Rydberg blockade on a king's graph with vacancies (10 atoms), at detuning Δ = 0.5

10 atoms sit on a square grid of spacing 1 (dots are empty):
  1  2  3  4  .
  5  6  .  7  8
  9  .  .  . 10
A radius of 1.6 blockades 17 pairs: 1–2, 1–5, 1–6, 2–3, 2–5, 2–6, 3–4, 3–6, 3–7, 4–7, 4–8, 5–6, 5–9, 6–9, 7–8, 7–10, 8–10. No such pair may be doubly excited. In units of half the Rabi frequency, H = −Σ σˣᵢ − Δk on the allowed configurations, where k counts excited atoms and Δ = 0.5. Bound the lowest energy E₀.

Bounds, including those on Hψ/ψ, ⟨k⟩ and the cliques' levels, are rounded outwards (lower ones down, upper ones up). Widths come from the printed bounds.

Keeping the blockade only inside the cliques {1,2,5,6}, {3,4,7}, {8,10}, {9} enlarges the space, which can only lower the energy. Each clique is then a superatom whose drive grows as √size, with lowest level −(0.5 + √(0.25 + 4×4))/2 > −2.266, −(0.5 + √(0.25 + 4×3))/2 = −2, −(0.5 + √(0.25 + 4×2))/2 > −1.687 and −(0.5 + √(0.25 + 4×1))/2 > −1.281, so E₀ ≥ −2.266 − 2 − 1.687 − 1.281 = −7.234.

Off-diagonal elements are ≤ 0, so E₀ ≥ min Hψ/ψ for any ψ > 0 (Barta). The N(k) configurations with k excitations leave at most F(k) atoms free to be excited. Take ψ = 0.74ᵏ. Then Hψ/ψ (last column) is lowest for an excited set that leaves the most free:
k | N | such a set | its free atoms | F | −k/0.74 − 0.5k − 0.74F ≥
0 | 1 | {} | {1…10} | 10 | −7.4
1 | 10 | {9} | {1,2,3,4,7,8,10} | 7 | −7.04
2 | 28 | {1,9} | {3,4,7,8,10} | 5 | −7.41
3 | 20 | {1,3,9} | {8,10} | 2 | −7.04
4 | 4 | {1,3,8,9} | {} | 0 | −7.41
So this ψ gives E₀ ≥ −7.41. From above, ψ = 0.7ᵏ weights the rows by N×0.49ᵏ ≈ 1, 4.90, 6.72, 2.35, 0.231. The unrounded weights give ⟨k⟩ ≥ 1.731, so E₀ ≤ −(0.5 + 2/0.7)⟨k⟩ ≤ −5.81.

Now let ψ be any function of k. Barta gives E₀ ≥ −7.22 if every ratio r(k) = ψ(k+1)/ψ(k) has F(k)r(k) ≤ 7.22 − 0.5k − k/r(k−1). Rounding each down:
  r(0) = 7.22/10 → 0.722
  r(1) = (7.22 − 0.5 − 1/0.722)/7 → 0.762
  r(2) = (7.22 − 1 − 2/0.762)/5 → 0.719
  r(3) = (7.22 − 1.5 − 3/0.719)/2 → 0.773
and finally 7.22 − 2 − 4/0.773 ≈ 0.045 ≥ 0. This is a tridiagonal eigenproblem with squared off-diagonals (k+1)F(k) = 10, 14, 15, 8. Rayleigh's upper bound replaces F(k) by its mean (k+1)N(k+1)/N(k), giving 10, 2²×28/10 ≈ 11.2, 3²×20/28 ≈ 6.43, 4²×4/20 ≈ 3.20.

Or each excited atom brings its own factor:
atoms | neighbours | factor | true occupation ≈
9 | 9: {5,6} | 1.06 | 0.51
10 | 10: {7,8} | 0.8 | 0.40
1 | 1: {2,5,6} | 0.75 | 0.36
4 | 4: {3,7,8} | 0.8 | 0.25
8 | 8: {4,7,10} | 0.8 | 0.12
2 | 2: {1,3,5,6} | 0.75 | 0.13
3 | 3: {2,4,6,7} | 0.8 | 0.22
5 | 5: {1,2,6,9} | 0.36 | 0.04
7 | 7: {3,4,8,10} | 0.33 | 0.04
6 | 6: {1,2,3,5,9} | 0.36 | 0.02
Of the 63 configurations, none is worse than the first of these three:
  {7} excited, {1,2,5,6,9} free: −0.5 − 1/0.33 − 2×0.75 − 2×0.36 − 1.06 ≥ −6.811
  none excited, all free: −2×0.75 − 4×0.8 − 2×0.36 − 0.33 − 1.06 ≥ −6.810
  {6,7} excited, none free: −1 − 1/0.36 − 1/0.33 ≥ −6.809
So E₀ ≥ −6.811, against −7.41 with one factor.

Barta's and Rayleigh's bounds, each optimized separately, with parameters counted after symmetry and widths relative to the 4.1649 that driving provably gains below −2:
  ψ(k), from the two tridiagonal eigenvalues (4 parameters): [−7.2150, −5.8696], 32%
  a factor per excited atom (10 parameters): [−6.7923, −6.1357], 16%
  × a function of k (13 parameters): [−6.6011, −6.1444], 11%
  × a factor per free atom (20 parameters): [−6.2129, −6.1638], 1.2%
  × pair factors at distance 2 in the blockade graph (26 parameters): [−6.1969, −6.1642], 0.79%
  eigenvector (all 63 configurations): [−6.1650, −6.1649]

Eigenvectors also give E₀ ≥ −5.6744 at Δ = 0.25 and −6.7143 at 0.75. By concavity in Δ, the ground state's ⟨k⟩ lies between 4(6.1649 − 5.6744) = 1.962 and 4(6.7143 − 6.1649) = 2.1976.